Bosons with density-assisted hopping on the zigzag chain at filling 1/2

Each site of the infinite zigzag chain (short bonds join i to i + 1, and long bonds i to i + 2) holds any number of bosons, n = b†b. A site has 2 short bonds and 2 long bonds.
H = −Σ_short K_ij − ½ Σ_long K_ij + Σ u_i, with K_ij = b_i†b_j + (1/3)b_i†(n_i + n_j)b_j + h.c. and u = 6n(n − 1).
Bound e, the lowest energy per site at mean density ⟨n⟩ = 1/2.

Bounds and percentage ranges are rounded outwards (lower ends down, upper ends up). Gaps and other percentages come from the printed numbers.

Anderson's bound writes H as a sum of overlapping cluster Hamiltonians h, each at least its lowest level. A chemical potential handles the density: replacing u by v = u + n shifts e by 0.5. Each h conserves N = Σ n, so small N can be diagonalized (levels at or near the minimum are rounded down, to certified floors). For the tail of large N, h is bounded by a sum of one-site floors, since K_ij ≤ κ_i + κ_j with κ = (2/3)n + (2/3)n².
A short bond has h = −K₁₂ + (1/3)(v₁ + v₂). On |1, 1⟩, |2, 0⟩ (symmetrized) it is [2/3, −8/3; −8/3, 14/3]. For N = 0…2 the lowest levels are 0, −0.6667, −0.6667. For whole n the floor is (4/3)n² − (7/3)n ≥ 2n − 10/3 on each end, so h ≥ 2N − 20/3, which is at least −0.6667 from N = 3 on.
A long bond has 1/2 times the h of a short bond.
So e ≥ −0.5 − 0.6667 − 0.3334 ≥ −1.501.

For the star of bonds around a site, let h be 0.51u + 0.87n at the centre, plus the mean of 0.32u + 0.58n − K over its 2 short neighbours, plus the mean of 0.17u + 0.25n − 0.5K over its 2 long neighbours. For N = 0…5 the lowest levels are 0, −0.291, −0.4111, −0.4107, −0.278, 0.078, and none is below 0.778 from there to N = 8. For whole n the floor is 2.06n² − 3.19n ≥ n − 2.13 on the centre, (47/75)n² − (301/300)n ≥ n − 1.5 on each of 2 tips and (103/300)n² − (331/600)n ≥ n − 1.73 on each of 2 tips, so h ≥ N − 8.59, which is at least 0.41 from N = 9 on. The stars add up to H with u replaced by u + 1.7n, so e ≥ −0.85 − 0.4111 ≥ −1.262.

Trial states bound e from above. The best Gutzwiller product of one-site states that was found has probabilities P(0), P(1), … ≈ 0.528, 0.444, 0.027, 0.001, <0.001, … with |⟨b⟩| = 0.65. From its unrounded amplitudes, on-site energy 0.34653 and hopping −1.4725 give e ≤ −1.125. Products of clusters of 2 sites, holding 1/2 of the short bonds, give −1.139. Matrix-product states of bond dimension 2, 4, 8 and 12 give −1.191, −1.201, −1.202 and −1.202.

In the table, a cluster's bonds first have equal weights within a class, each with its share of its ends. Then each u, n and bond gets its own weight. The chemical potential is optimized for every entry. Sectors up to the listed N (lower for a row's smaller clusters) are certified one by one, on symmetric states, which hold the lowest level by Perron–Frobenius. A double star is a bond and every bond that touches it. A star's rim is the bonds among its tips. 'With all neighbours' adds every adjacent site, and all bonds among them. An asterisk means that the tail's floor is reached, so a higher N could do better. Gaps from the reweighted bounds to −1.202 are relative to T = 1.47, the size of the hopping energy in the matrix-product state.
clusters | sites | N ≤ | states in the largest sector | e ≥ (equal) | e ≥ (reweighted) | gap | seconds
bonds | 2, 2 | 24 | 13 | −1.501 | −1.501 | 20% | 0.1
triangles | 3 | 5 | 12 | −1.316 | −1.316 | 7.8% | 0.03
two triangles on one bond | 4 | 6 | 44 | −1.312 | −1.310 | 7.3% | 0.06
stars | 5 | 8 | 175 | −1.262 | −1.261 | 4.0% | 0.1
stars with their rims | 5 | 8 | 255 | −1.260 | −1.258 | 3.8% | 0.2
6 consecutive sites | 6 | 9 | 1001 | −1.261 | −1.255 | 3.6% | 0.4
double stars | 6, 7 | 12 | 9324 | −1.248 | −1.236 | 2.3% | 3
triangles with all neighbours | 7 | 12 | 9324 | −1.240 | −1.235 | 2.2% | 2
bonds with all neighbours | 6, 7 | 12 | 9324 | −1.250 | −1.235 | 2.2% | 3
8 consecutive sites | 8 | 14 | 58200 | −1.242 | −1.233 | 2.1% | 17
9 consecutive sites | 9 | 13 | 101850 | −1.231 | −1.225* | 1.6% | 34

For the 9 consecutive sites, leaving the weights of n, of u or of the bonds unoptimized gives −1.228, −1.230 or −1.230. With all weights free, also making equivalent sites agree on every P(n) up to n = 4 gives −1.224. Thus −1.224 ≤ e ≤ −1.202, and the Gutzwiller bound is too high by 5.2% to 6.8% of T.

With the hopping scaled by s, using reweighted triangles with all neighbours:
s | e ≥ | Gutzwiller e ≤ | its largest |⟨b⟩|
1/4 | −0.250 | −0.209 | 0.54
1/2 | −0.544 | −0.468 | 0.59
3/4 | −0.875 | −0.775 | 0.62
5/4 | −1.617 | −1.508 | 0.66
As e is concave in s, the true hopping energy at s = 1 is at least (−1.617 + 1.202)/0.25 = −1.66 and at most (−1.202 + 0.544)/0.5 = −1.316.